Using the spin of an open shell in a 2-RDM bound: the out-of-plane π and unpaired electrons of the radical C#CC=[C]CN with its C3–C4 bond stretched to 1.80 Å

The radical C₅H₆N (SMILES C#CC=[C]CN, with its heavy atoms numbered from the left), with its C3–C4 bond stretched from 1.31 to 1.80 Å. Bond lengths in Å: C1–C2 1.20. We keep 5 electrons in 5 localized ROHF/6-31G orbitals of the doublet, and freeze the other 38. Filled in the mean field: 1 = π(C1–C2), 2 = π(C3–C4). Half filled: 3 = sp(C4). Empty: 4 = π*(C3–C4), 5 = π*(C1–C2).

H = Σ h_pq E_pq + ½ Σ (pq|rs)(E_pq E_rs − δ_qr E_ps), where E_pq = a_p†a_q + b_p†b_q, and a and b annihilate up and down electrons. Our bounds are for this finite model, defined by these rounded integrals, with h_pq = h_qp, (pq|rs) = (qp|rs) = (rs|pq) and all others zero. Repulsion integrals under 2 were replaced by their mean field. All energies are in millihartree.
h11 = −1447, h22 = −1480, h33 = −1407, h44 = −1314, h55 = −1087, h12 = −81, h14 = −32, h15 = 108, h24 = −15, h25 = 1, h45 = 23
(11|11) = 462, (11|22) = 222, (11|33) = 159, (11|44) = 200, (11|55) = 467, (22|22) = 397, (22|33) = 327, (22|44) = 389, (22|55) = 251, (33|33) = 574, (33|44) = 429, (33|55) = 165, (44|44) = 455, (44|55) = 219, (55|55) = 502
(12|12) = 12, (14|14) = 18, (15|15) = 129, (23|23) = 12, (24|24) = 128, (25|25) = 25, (34|34) = 26, (45|45) = 16
(11|12) = 23, (11|14) = −48, (11|15) = 5, (11|24) = 38, (11|25) = −49, (11|45) = −15, (22|12) = 6, (22|14) = 28, (22|15) = −48, (22|24) = 39, (22|25) = 41, (22|45) = 35, (33|12) = −25, (33|14) = 50, (33|15) = −25, (33|24) = −112, (33|25) = 30, (33|45) = 3, (44|12) = −12, (44|14) = 44, (44|15) = −33, (44|24) = −43, (44|25) = 41, (44|45) = 21, (55|12) = 30, (55|14) = −45, (55|15) = −19, (55|24) = 56, (55|25) = −48, (55|45) = −6
(12|14) = −4, (12|15) = −26, (12|24) = 24, (12|25) = −6, (12|45) = 6, (13|23) = −3, (13|34) = 5, (14|15) = −17, (14|24) = −19, (14|25) = 13, (14|45) = 6, (15|24) = −11, (15|25) = 4, (15|45) = −26, (23|34) = −15, (24|25) = 10, (24|45) = 27, (25|45) = 12

How cheaply can we narrow the window on the energy E of the lowest doublet, and how much comes from its spin alone? The variational 2-RDM (two-electron reduced density matrix) lower bound, or bootstrap, is a semidefinite program. Its unknowns are the one- and two-body moments (expectation values), and it minimizes ⟨H⟩ under conditions that the true state meets. The moments that it finds, the minimizer, need not be those of any state. They can be taken real, and averaged over spin rotations and the changes of orbitals' signs that leave H unchanged. For an open shell, averaging over rotations makes the program smaller but the bound weaker. We start with the sum rules ⟨N⟩ = 5, ⟨E_pq N⟩ = 5⟨E_pq⟩ and ⟨S²⟩ = ¾, and with ⟨O†O⟩ ≥ 0 for every O that removes two electrons (the P condition), adds two (Q) or moves one (G). Our plan from the start is to take the state with Sz = S in place of the average over rotations. In the first step we compare that with some cheap conditions, and then we set a target for the gap. At each later step we try further conditions, going on to larger ones, up to a limit, if none gains much. We shortlist them by their results, and from that list keep the cheapest that meets the target, or else the cheapest that gains at least half as much as the best.

For orbital 1, say, α1 = a1†a1, β1 = b1†b1, α1′ = 1 − α1, n1 = E11, m1 = 2 − n1, q1 = n1 − 1, S1 is its spin, and s1 and d1 project on single and double occupation. A configuration lists the number of electrons in each orbital. The upper bound comes from a trial state, here the lowest doublet eigenvector, at −4649.173. Its main configurations, with their weights rounded down, are 22100 82.5%, 20120 7.3%, 21110 4.3%, 02102 1.9%, 11120 1.1%, 11111 0.82%. Numbers are computed in floating point unless they are called proved. Proved bounds are rounded outwards. Unproved energies and gains can be off by 1 in their last digit, as we round them so that they add up. Working uses the printed numbers, an expectation value given without working uses the unrounded moments, and a 0 may be a small number rounded.

Step 1. P, Q and G give −4656.458, which leaves a gap of 7.285. We show a few of the moments, rounded, in units of 10⁻⁴. We mostly pick ones that differ a lot from the trial state's, or that a test below depends on.
moment | meaning | trial state | minimizer
d5 | π*(C1–C2) doubly occupied | 231 | 295
q3 | excess electrons in sp(C4) | 0 | 37
m2q3 | holes in π(C3–C4) times excess electrons in sp(C4) | 0 | −258
q3n4 | excess electrons in sp(C4) times electrons in π*(C3–C4) | 0 | −287
S2·S3 | spin correlation of π(C3–C4) and sp(C4) | −329 | −172
S3·S5 | spin correlation of sp(C4) and π*(C1–C2) | −20 | 103
E42² | a pair from π(C3–C4) to π*(C3–C4) | −5069 | −5520
Against the trial state, the minimizer changes the terms of H that move no electrons by +4.38. Among the others, it saves most on moving a pair from π(C3–C4) to π*(C3–C4) (−5.77), then a pair from π(C1–C2) to π*(C1–C2) (−2.83).

To find the numbered tests, we scan thousands of simple inequalities and equations at the minimizer, and pick a few that it breaks, favouring short ones with a large estimated gain.

(1) An orbital that is empty or doubly occupied acts as a spin ½ (Anderson's pseudospin), which adding a pair flips. W = ¼[(n2 − 1)(n3 − 1) − (E23² + E32²)] is a product of the pseudospins of π(C3–C4) and sp(C4). It is ¼ or −¾ if neither is singly occupied, and otherwise 0. So W ≤ ¼(1 − s3).
⟨¼(1 − s3) − W⟩ = ⟨¼ − ¼ q3 − ¼ s3 + ¼ m2q3 + ½ E32²⟩ = 2500 − ¼(37) − ¼(9962) + ¼(−258) + ½(14) ≈ −57, which is impossible. The trial state gives 0.

(2) X = α3 + β3 + α4 − 1 takes integer values, so X(X − 1) ≥ 0.
⟨½X(X − 1)⟩ = ⟨1 − α3 − β3 − α4 + α3β3 + α3α4 + β3α4⟩ = 10000 − 5018 − 5018 − 1247 + 37 + 572 + 531 = −143, which is impossible. The trial state gives 0.

(3) The spin of π*(C1–C2) can't pair fully with π(C3–C4) and π*(C3–C4) at once. They have spin j ≤ 1, and its product with a spin ½ is at least −(j + 1)/2. So S5·(S2 + S4) ≥ −s5.
⟨s5 + S2·S5 + S4·S5⟩ = 61 + (−48) + (−59) = −46, which is impossible. The trial state gives 35.

Erdahl's T2 condition is ⟨O†O + OO†⟩ ≥ 0 for any sum O of products of a creator followed by two annihilators. The three-body terms cancel. T2′ extends T2 by letting each of its two squares add its own single annihilators, on any of the same orbitals, to O. Braces limit O to some orbitals. Three sets in braces give the orbitals for each of O's three factors. Doublet or quartet limits O to that spin. We can ask that a few orbitals have a positive reduced density matrix, with only the electron numbers and spins that the other orbitals can complete. Its higher moments are new unknowns, shared with any other condition on those orbitals.
A condition's cost is its number of Lagrange multipliers: one for an equation or inequality, and r(r + 1)/2 for each spin block with r rows, which makes 1000 for P, Q and G. Its least eigenvalue is that of its matrix at the current minimizer, in the moments' units, with a row for each distinct product of operators. Its gain is the rise in the bound when we add it and solve again. A density matrix has a row for each allowed state. Higher moments are chosen to make the least eigenvalue as large as possible, even where kept conditions share them.
Instead of averaging over rotations, we can take the member |ψ⟩ of the multiplet with Sz = S. Its up and down moments are then separate unknowns, the sum rules say that N↑ − 3, N↓ − 2 and S₊ = Σ a_p†b_p annihilate it, and each block has one change in Sz instead of one spin.
To search for good orbitals for a type of condition, we estimate the gains of many choices, solve with up to three of the most promising, and list the best. Other candidates may just take the orbitals of a numbered test. In all we solve with 17 conditions, and list 10.
condition | cost | least eigenvalue | gain
(2) alone | 1 | – | 0.716
(1) alone | 1 | – | 0.249
(2) for every choice of orbitals | 20 | – | 0.717
(1) for every choice of orbitals | 20 | – | 0.249
T2 on {2,3} | 39 | −129 | 0.550
T2′ on {2,3} | 81 | −129 | 0.556
density matrix of {2,4,5} | 103 | −3.7 | 1.260
T2 on {1,2,4}†{3}{1,2,3,4} | 276 | −304 | 2.747
quartet T2 on {1,2,4,5} | 300 | −124 | 2.577
P, Q and G for Sz = S | 2795 | – | 4.749
Taking Sz = S gains most in this table, but we put a low cap on the others' cost. Adding all of T1 instead, as defined below, would gain 6.576 at a cost of 875. As planned, we take Sz = S from now on, and the gap falls to 2.536. We set a target of 0.3.

Step 2.
moment | meaning | trial state | minimizer
m2n5 | holes in π(C3–C4) times electrons in π*(C1–C2) | 199 | 459
q3n4 | excess electrons in sp(C4) times electrons in π*(C3–C4) | 0 | −39
α1 − β1 | spin density of π(C1–C2) | −18 | −1
α3 − β3 | spin density of sp(C4) | 9434 | 9388
E51² | a pair from π(C1–C2) to π*(C1–C2) | −2943 | −3111

T1 is like T2, but for products of three annihilators. The negative eigenvalues of the whole T1 matrix, over spin orbitals, add up to −887 in those units, with most weight on products of the orbitals 125 (22%), 245 (12%), 145 (11%) and 124 (8%). Those of T2 add up to −3975, led by 4†15 (6%), 5†45 (5%), 5†15 (5%) and 5†25 (5%).

(4) In a doublet, the spins of sp(C4) and π*(C3–C4) are correlated equally along every axis, since S3·S4 − 3 S3z S4z has spin 2, which can't couple ½ to ½.
⟨S3·S4 − 3 S3z S4z⟩ = ⟨−½ α3α4 + ½ β3α4 + ½ α3β4 − a3†b4†b3a4 − ½ β3β4⟩ = −½(1192) + ½(285) + ½(905) − 21 − ½(2) = −23, which is impossible.

(5) X = α3 + β3 + β4 − 1 takes integer values, so X(X − 1) ≥ 0.
⟨½X(X − 1)⟩ = ⟨1 − α3 − β3 − β4 + α3β3 + α3β4 + β3β4⟩ = 10000 − 9693 − 305 − 932 + 3 + 905 + 2 = −20, which is impossible. The trial state gives 0.

Spin-resolved P, Q and G count only the part of O|ψ⟩ whose spin equals its Sz = M ≥ 0. With O′ = [S₊, O] and O″ = [S₊, O′], its squared norm is ⟨O†O⟩ − ⟨O′†O′⟩/(2M + 2) + ⟨O″†O″⟩/(2(2M + 2)(2M + 3)). The quadrupole sum rules say that all two-body operators of spin 2 have zero expectation in a doublet.
We solve with 12 conditions, and list 9.
condition | cost | least eigenvalue | gain
density matrix of {3,4} | 26 | – | 0.096
quadrupole sum rules | 55 | – | 0.229
T2 on {5}†{5}{2,4,5} | 62 | −29 | 0.049
T1 on {1}{1,2,5}{1,4,5} | 194 | −63 | 1.076
density matrix of {1,4,5} | 205 | – | 0.933
T2′ on {2,3} | 216 | −10 | 0.028
spin-resolved P | 380 | −26 | 0.164
spin-resolved Q | 380 | −34 | 0.085
spin-resolved G | 1600 | −64 | 0.321
We keep T1 on {1}{1,2,5}{1,4,5}, and the gap falls to 1.460.

Step 3.
moment | meaning | trial state | minimizer
m1m2 | holes in π(C1–C2) times holes in π(C3–C4) | 305 | 439
m2n5 | holes in π(C3–C4) times electrons in π*(C1–C2) | 199 | 356
α3 − β3 | spin density of sp(C4) | 9434 | 9403
α5 − β5 | spin density of π*(C1–C2) | −8 | 4
E52² | a pair from π(C3–C4) to π*(C1–C2) | −165 | −575

The negative eigenvalues of T1 add up to −569, led by 245 (16%), 125 (12%), 145 (10%) and 124 (7%).

(6) This tests the amplitude for moving two electrons from π(C1–C2) and π(C3–C4) to π*(C3–C4) with the T1 operators u = b1a2a5, v = b1a2a4 and w = a4b4a5, writing (u,v) for ⟨u†v + vu†⟩.
(u,u) = ⟨β1α2α5 + β1′α2′α5′⟩ = ⟨α5 + β1′α2′ − β1′α5 − α2′α5⟩ = 324 + 125 − 298 − 99 = 52
(v,v) = ⟨β1α2α4 + β1′α2′α4′⟩ = ⟨α4 + β1′α2′ − β1′α4 − α2′α4⟩ = 1488 + 125 − 217 − 1054 = 342
(w,w) = ⟨α4β4α5 + α4′β4′α5′⟩ = ⟨1 − α4 − β4 − α5 + α4β4 + α4α5 + β4α5⟩ = 10000 − 1488 − 942 − 324 + 898 + 99 + 75 = 8318
(u,v) = ⟨a5†a4 − a5†a4β1′ − a5†a4α2′⟩ = −236 − (−133) − (−67) = −36
(u,w) = ⟨−a4†b4†b1a2⟩ = −659
(v,w) = ⟨a5†b4†b1a2⟩ = −463
For O = 11u + 2v + w, (O,O) = 121(52) + 4(342) + 8318 + 44(−36) + 22(−659) + 4(−463) = −1956, which is impossible. The trial state gives 603. Mixing in 1956/2559 ≈ 76% of the trial state would repair it, so alone it can close at most that much of the gap.

We solve with 11 conditions, and list 9.
condition | cost | least eigenvalue | gain
(6) alone | 1 | – | 0.059
T1 on {3,4} | 6 | −12 | 0.040
quadrupole sum rules | 55 | – | 0.125
density matrix of {1,2,5} | 205 | – | 0.621
T1 on {1,4}{2,4}{4,5} | 260 | −30 | 0.533
spin-resolved P | 380 | −8.8 | 0.036
spin-resolved Q | 380 | −13 | 0.049
density matrices of {1,2,4} and {1,2,5} | 410 | – | 0.763
spin-resolved G | 1600 | −34 | 0.169
We keep the density matrix of {1,2,5}, and the gap falls to 0.839.

Step 4.
moment | meaning | trial state | minimizer
q3 | excess electrons in sp(C4) | 0 | 9
m2n5 | holes in π(C3–C4) times electrons in π*(C1–C2) | 199 | 270
α1 − β1 | spin density of π(C1–C2) | −18 | −9
α3 − β3 | spin density of sp(C4) | 9434 | 9408
E51² | a pair from π(C1–C2) to π*(C1–C2) | −2943 | −2986
Against the trial state, the minimizer changes the terms of H that move no electrons by +1.47. Among the others, it saves most on moving a pair from π(C1–C2) to π*(C1–C2) (−0.56), then an electron from π(C1–C2) to π*(C3–C4) (−0.46), then two electrons from π(C1–C2) and π(C3–C4) to π*(C3–C4) and π*(C1–C2) (−0.38).

The negative eigenvalues of T1 add up to −368, led by 245 (16%), 125 (12%), 124 (11%) and 145 (10%). Those of T2 add up to −1317, led by 4†15 (6%), 1†24 (5%), 4†24 (5%) and 5†15 (5%).

(7) This tests the amplitude for moving an electron from π(C1–C2) to π*(C3–C4) with the T1 operators u = a3b3b4 and v = b1a3b3.
(u,u) = ⟨α3β3β4 + α3′β3′β4′⟩ = ⟨1 − α3 − β3 − β4 + α3β3 + α3β4 + β3β4⟩ = 10000 − 9708 − 300 − 944 + 9 + 931 + 5 = −7, which is already impossible
(v,v) = ⟨β1α3β3 + β1′α3′β3′⟩ = ⟨β1′ − β1′α3 − β1′β3 + α3β3⟩ = 432 − 361 − 74 + 9 = 6
(u,v) = ⟨−b4†b1 + b4†b1α3 + b4†b1β3⟩ = −(−147) + (−154) + 4 = −3
For O = 4u + v, (O,O) = 16(−7) + 6 + 8(−3) = −130, which is impossible. The trial state gives 0.

We solve with 14 conditions, and list 11.
condition | cost | least eigenvalue | gain
(7) alone | 1 | – | 0.015
quadrupole sum rules | 55 | – | 0.087
(7) for every choice of orbitals | 60 | – | 0.016
T1 on {2,4,5} | 92 | −15 | 0.052
T1 on {2,4}{2,4}{1,4,5} | 162 | −26 | 0.188
density matrix of {1,4,5} | 205 | – | 0.228
T2′ on {2,3} | 216 | −6.6 | 0.010
spin-resolved P | 380 | −3.9 | 0.020
spin-resolved Q | 380 | −7.9 | 0.022
density matrices of {1,2,4} and {1,2,5} | 410 | – | 0.142
spin-resolved G | 1600 | −30 | 0.102
We keep T1 on {2,4}{2,4}{1,4,5}, and the gap falls to 0.651.

Step 5.
moment | meaning | trial state | minimizer
m2n5 | holes in π(C3–C4) times electrons in π*(C1–C2) | 199 | 244
n4n5 | electrons in π*(C3–C4) times electrons in π*(C1–C2) | 239 | 276
α2 − β2 | spin density of π(C3–C4) | 48 | 59
α3 − β3 | spin density of sp(C4) | 9434 | 9411
E51² | a pair from π(C1–C2) to π*(C1–C2) | −2943 | −2983

The negative eigenvalues of T1 add up to −207, led by 125 (15%), 245 (13%), 145 (12%) and 124 (10%). Those of T2 add up to −732, led by 4†15 (8%), 5†15 (6%), 5†45 (6%) and 1†24 (5%).

(8) In a doublet, the spins of π*(C3–C4) and π*(C1–C2) are correlated equally along every axis, since S4·S5 − 3 S4z S5z has spin 2, which can't couple ½ to ½.
⟨S4·S5 − 3 S4z S5z⟩ = ⟨−½ α4α5 + ½ β4α5 + ½ α4β5 − a4†b5†b4a5 − ½ β4β5⟩ = −½(69) + ½(61) + ½(108) − 37 − ½(38) = −6, which is impossible.

We solve with 18 conditions, and list 12.
condition | cost | least eigenvalue | gain
density matrix of {2,3} | 26 | – | 0.004
quadrupole sum rules | 55 | – | 0.068
T1 on {4}{5}{1,2,4,5} | 78 | −2.5 | 0.003
T1 on {1,3,4} | 92 | −9.3 | 0.038
density matrix of {1,4,5} | 205 | – | 0.192
T2′ on {2,3} | 216 | −3.5 | 0.004
spin-resolved P | 380 | −2.1 | 0.015
spin-resolved Q | 380 | −2.0 | 0.015
density matrices of {1,2,3}, {1,2,4} and {1,3,4} | 615 | – | 0.116
T1 on {1,2,4,5} | 620 | −22 | 0.569
T2 on {4,5}†{1,2}{4,5} | 672 | −7.0 | 0.021
spin-resolved G | 1600 | −10 | 0.088
We keep T1 on {1,2,4,5}, and the gap falls to 0.082.

That meets the target. All three spin-resolved conditions and the quadrupole sum rules, in place of our additions, would leave 2.028. Leaving out each addition in turn would lose 0.000, 0.019, 0.000 and 0.569. So the density matrix of {1,2,5}, the costliest that the target can spare, could now be dropped, which would save 205 and leave a gap of 0.101. For comparison, P, Q and G for Sz = S would leave 0.084 with all of T1 at a cost of 2660, or 0.005 with all of T2′ at a cost of 36960.

For the conditions that we kept, the Lagrange multipliers write H as a constant plus terms with nonnegative expectation values (a sum-of-squares certificate, too long to print). Rounding them and the trial state, checking in exact arithmetic and rounding the result outwards proves −4649.256 ≤ E ≤ −4649.173.
Evaluating the certificate in the trial state shows where the remaining gap is, rounded so as to add up: 0.019 in P, 0.011 in Q, 0.040 in G, 0.001 in the density matrix of {1,2,5} and 0.011 in T1 on {1,2,4,5}. The other conditions have under 0.001 each.